Sharing out the kinetic energy in Li₂H₃⁸⁺ as a trigonal bipyramid

Nuclei 1–3 (charge 1) are at height z = 0, 0.48 from the z axis, at azimuths 0°, 120° and 240°; nucleus 4 (charge 3) is at (0,0,0.96); nucleus 5 (charge 3) is at (0,0,−0.96). They are held fixed. An electron in ℝ³, at distances r₁, …, r₅ from them, has H = −½Δ − 1/r₁ − 1/r₂ − 1/r₃ − 3/r₄ − 3/r₅ in atomic units. How well do fragments of fewer than 5 nuclei bound its ground energy E from below?

Bounds are rounded outwards (lower ones down, upper ones up). Gaps, and the percentages of them closed, come from the printed bounds.

The point group D₃h makes the sites within {1–3} and {4,5} equivalent. The distances are
site | to 1 | to 2 | to 3 | to 4 | to 5
1 | 0 | 0.831 | 0.831 | 1.07 | 1.07
4 | 1.07 | 1.07 | 1.07 | 0 | 1.92

If H is an average of Hamiltonians with charges on fewer sites, E is at least the average of their ground energies, since H's ground state is a trial state for each of these fragments. If each fragment's weight is shared among its images under D₃h, it's enough to match the total charges 3 on {1–3} and 6 on {4,5}. Single atoms do best with charge 9 each and the weights 1/3 and 2/3, which gives E ≥ −40.5. For more sites, a search with linear programs picks weights, and charges in steps of 0.5. Pairs are certified in spheroidal coordinates, larger fragments by Birman–Schwinger.

With nearest-neighbour pairs:
−½Δ − 3/r₁ − 6/r₄ (sites 1.07 apart) ≥ −20.81, weight 1
Its images average to H, so E ≥ −20.81.

With all pairs:
−½Δ − 4.5/r₁ − 4.5/r₂ (sites 0.831 apart) ≥ −16.62, weight 1/3
−½Δ − 4.5/r₄ − 4.5/r₅ (sites 1.92 apart) ≥ −12.51, weight 2/3
The charges add up: (1/3)(9) = 3 on {1–3}; (2/3)(9) = 6 on {4,5}. So E ≥ −(1/3)(16.62) − (2/3)(12.51) ≥ −13.88.

With triples:
−½Δ − 3/r₁ − 3/r₂ − 3/r₃ (sites 0.831, 0.831, 0.831 apart) ≥ −13.45, weight 1/19
−½Δ − 2.5/r₁ − 3/r₄ − 3/r₅ (sites 1.07, 1.07, 1.92 apart) ≥ −9.34, weight 12/19
−½Δ − 3/r₁ − 3.5/r₄ − 3.5/r₅ ≥ −11.73, weight 6/19
The charges add up: (1/19)(9) + (12/19)(2.5) + (6/19)(3) = 3 on {1–3}; (12/19)(6) + (6/19)(7) = 6 on {4,5}. So E ≥ −(1/19)(13.45) − (12/19)(9.34) − (6/19)(11.73) ≥ −10.32.

With quadruples:
−½Δ − 1.5/r₁ − 1.5/r₂ − 3/r₄ − 3/r₅ (sites 0.831, 1.07, 1.07, 1.07, 1.07, 1.92 apart) ≥ −9.64, weight 1
Its images average to H, so E ≥ −9.64.

All 5 nuclei together, with 19 Sturmian shells each, give −9.522 ≤ E ≤ −9.503 in 1.7 s. Gaps are measured from −9.503.
fragments | site sets tried | lower | gap/(−E) | previous gap closed | added time
atoms | 2 | −40.5 | 326% | – | –
nearest-neighbour pairs | 2 | −20.81 | 119% | 64% | 0.2 s
all pairs | 3 | −13.88 | 46% | 61% | 90 ms
triples | 3 | −10.32 | 8.6% | 81% | 5.8 s
quadruples | 2 | −9.64 | 1.4% | 83% | 7.0 s
About 16% of the last gap is slack in the fragments' own floors, judging by uncertified energies.

By weight, the chosen pairs are 1.56 apart, against 1.08 over all 10 pairs. Searching again without one pair and its equivalents takes −13.88 to −20.81 for {4,5} and −14.09 for {1,2}. The pair bound lets each fragment choose its own state, with these uncertified moments:
state | ⟨−½Δ⟩ | ⟨1/r⟩ at 1–3 | ⟨1/r⟩ at 4,5
{1,2}, charges 4.5, 4.5 | 8.96 | 2.84 | –
{4,5}, charges 4.5, 4.5 | 9.95 | – | 2.49
all 5 | 3.3 | 1.26 | 1.51
On average they pay 9.62 of kinetic energy for 23.5 of attraction, where the real state pays 3.3 for 12.8.

The nuclei repel by at least 25.06, so the −20.81 from nearest-neighbour pairs, unlike the atoms' bound, puts this geometry above −4.5, the energy of Li²⁺ and 4 distant bare nuclei.